The octupole polarizability of a harmonic well with a repulsive 1/r² core, in three dimensions

One particle moves in the 3D continuum with H = −½∇² + V and V = 21/r² + r²/2. The positive function ψ = r⁶ exp(−r²/2) solves Hψ = Eψ with E = 15/2, and so is the ground state. For W = r³ P₃(cos θ), bound α = 2⟨Wψ|(H − E)⁻¹|Wψ⟩/⟨ψ|ψ⟩ from both sides, using only averages in ψ. Bounds are rounded outwards. Widths are taken from the printed bounds; other table entries, intermediate steps and diagnostics use unrounded values.

As an exception, percentages come from the printed numbers.

The density ψ² has ⟨r⁴⟩ = 255/4, ⟨r⁶⟩ = 4845/8 and ⟨r⁸⟩ = 101745/16. With u = rψ′/ψ, ⟨u²r⁴⟩ = 22185/16, ⟨u²r⁶⟩ = 595935/32 and ⟨u²r⁸⟩ = 16991415/64, and by parts ⟨2urᵏ⟩ = −(k + 3)⟨rᵏ⟩. The angular factor Y = P₃(cos θ) has mean square 1/7, and −r²∇²Y = 12Y.

For a trial response Fψ, the energy above E is ½⟨|∇F|²⟩, so Hylleraas's principle reads α ≥ ⟨4FW − |∇F|²⟩. With F = f(r)Y this is (1/7)⟨4fr³ − f′² − 12f²/r²⟩. The best multiple of r³ gives Kirkwood's α ≥ (1/7)×(4845/4)²/(5355/4) = 30685/196 ≈ 156.5. Adding r⁵ gives the matrix [5355/4, 130815/8; 130815/8, 3764565/16] and source v = (4845/4, 101745/8), so f = 665r³/411 − 8r⁵/137 and α ≥ (1/7)×(666995/548) = 95285/548 ≈ 173.87.

From above, take any flow J that carries the induced charge, −∇·(ψ²J) = 2ψ²W. Then ⟨4FW − |∇F|²⟩ = ⟨|J|² − |J − ∇F|²⟩, so α ≤ ⟨|J|²⟩ (Thomson's principle), with no need for a gap. For J = aY r̂ + br∇Y, any a(r) fixes 12b = 2r⁴ + ra′ + (2 + 2u)a, and α ≤ (1/7)⟨a² + 12b²⟩. A purely angular flow gives α ≤ (1/21)⟨r⁸⟩ = 4845/16 ≈ 302.9. For a = cr², the bound is (1/84)[101745/4 − 2×(24225/4)c + Bc²], with B = 4×(22185/16) − 28×(255/4) = 15045/4. At c = 95/59 it is α ≤ 308465/1652 ≈ 186.8. Two terms have B = [15045/4, 334305/8; 334305/8, 8444835/16] and the source 5v, so a = 4655r²/2063 − 120r⁴/2063 and α ≤ 1519715/8252 ≈ 184.17.

With n terms on each side (powers 3, 5, 7, 9, … in f, and one lower in a):
n | ms | α ≥ | α ≤ | width/α
1 | 0.7 | 156 | 187 | 17%
2 | 2 | 173 | 185 | 6.6%
3 | 4 | 179.5 | 183.6 | 2.2%
4 | 7 | 181.6 | 183.4 | 0.98%
6 | 15 | 182.83 | 183.24 | 0.22%
8 | 30 | 183.09 | 183.22 | 0.071%
12 | 78 | 183.190 | 183.208 | 0.0098%

Before rounding, the width is exactly ⟨|J − ∇F|²⟩. The flow accounts for 12% of it at n = 1 and 15% at n = 2. Kirkwood's value, 30685/196, is 15% too low. Read backwards with the last row, Unsöld's α ≤ 2⟨W²⟩/Δ limits the gap Δ from E to this channel's spectrum to at most 0.9446.